Proving the ground-state spin of a seven-site cluster with 16 bonds as the repulsion varies

The seven sites have one orbital each, and the 16 bonds are 1–2–…–7, 1–3, 1–4, 1–5, 1–6, 1–7, 2–7, 3–6, 3–7, 4–6 and 4–7. The Hamiltonian is H = −t Σ hᵢⱼ + Σ εᵢnᵢ + U Σ nᵢ↑nᵢ↓, where hᵢⱼ = Σσ (c†ᵢσ cⱼσ + h.c.) hops along a bond. Here t = −1, so energies are in units of |t|. The site energy εᵢ is 2 on sites 2 and 5, and 0 elsewhere.

E(S) is the finite model's lowest energy with six electrons and total spin S. Which spin is lowest at each point of 6 ≤ U ≤ 16?

Lower bounds are rounded down, intervals where the spin is proved are rounded inwards, and those that contain a crossing outwards. Percentages come from the printed intervals.

The one-electron levels are −1.562, −1.162, −1 (twice), 1, 2.562 and 5.162, so six free electrons leave an open shell, with two in the two orbitals at −1. Values on a grid prove nothing in between, but each E is a minimum of functions linear in U, and so is concave. It therefore lies above the chord through any two lower bounds, between their points, and below the straight line ⟨H(U)⟩ of any one trial state, whose slope is that state's number of doubly occupied sites. The lower bounds below come from verified Cholesky factorizations (the numbers of multiplets are 490 for S = 0 and 588 for S = 1; 0.8 s in all), and the lines from the lowest state at each point, rounded upwards.

U | E(0) ≥ | line above E(0) | E(1) ≥ | line above E(1) | other spins ≥
6 | −2.7064 | −4.5637 + 0.3096U | −2.5685 | −4.3511 + 0.2972U | −2.1753
8 | −2.2031 | −3.8399 + 0.2047U | −2.1034 | −3.5537 + 0.1814U | −1.7967
10 | −1.8589 | −3.3037 + 0.1445U | −1.8078 | −3.009 + 0.1202U | −1.5679
12 | −1.6105 | −2.8892 + 0.1066U | −1.6060 | −2.6214 + 0.0847U | −1.4191
13 | −1.5111 | −2.7164 + 0.0928U | −1.5278 | −2.4682 + 0.0724U | −1.3724
16 | −1.2802 | −2.3003 + 0.0638U | −1.3511 | −2.1178 + 0.048U | −1.2890

The lines above E(1) from U = 13 and 16 meet at U ≈ 14.3607, at a height of −1.4285. The nearest rival chord, under E(0), is at −1.4064 there and clears both ends too, so S = 1 on that whole interval. Between U = 12 and 13, the chord under E(1) minus the line −2.8892 + 0.1066U above E(0) goes from 0.0040 to −0.0244, which gives S = 0 from 12 up to 12.14. Between U = 13 and 12, the chord under E(0) minus the line −2.4682 + 0.0724U above E(1) goes from 0.0159 to −0.0111, which gives S = 1 from 13 down to 12.412. The points were chosen one at a time, each near the middle of a long stretch that was still open. Using every interval's chords and the lines from its two ends, they decide this much:

point added | proved | share of the range left open
6 and 16 | S = 0 on (6, 6.73); S = 1 on (15.27, 16) | 85%
12 | S = 0 on (6, 6.92) and (11.93, 12.09); S = 1 on (13.99, 16) | 69%
10 | S = 0 on (6, 7.15) and (8.89, 12.09); S = 1 on (13.99, 16) | 36%
13 | S = 0 on (6, 7.15) and (8.89, 12.14); S = 1 on (12.38, 16) | 20%
8 | S = 0 on (6, 12.14); S = 1 on (12.38, 16) | 2.4%

The singlet and the triplet cross somewhere in 12.14 ≤ U ≤ 12.38. At U = 12 their lines' slopes are 0.1066 and 0.0847, so raising U favours the triplet.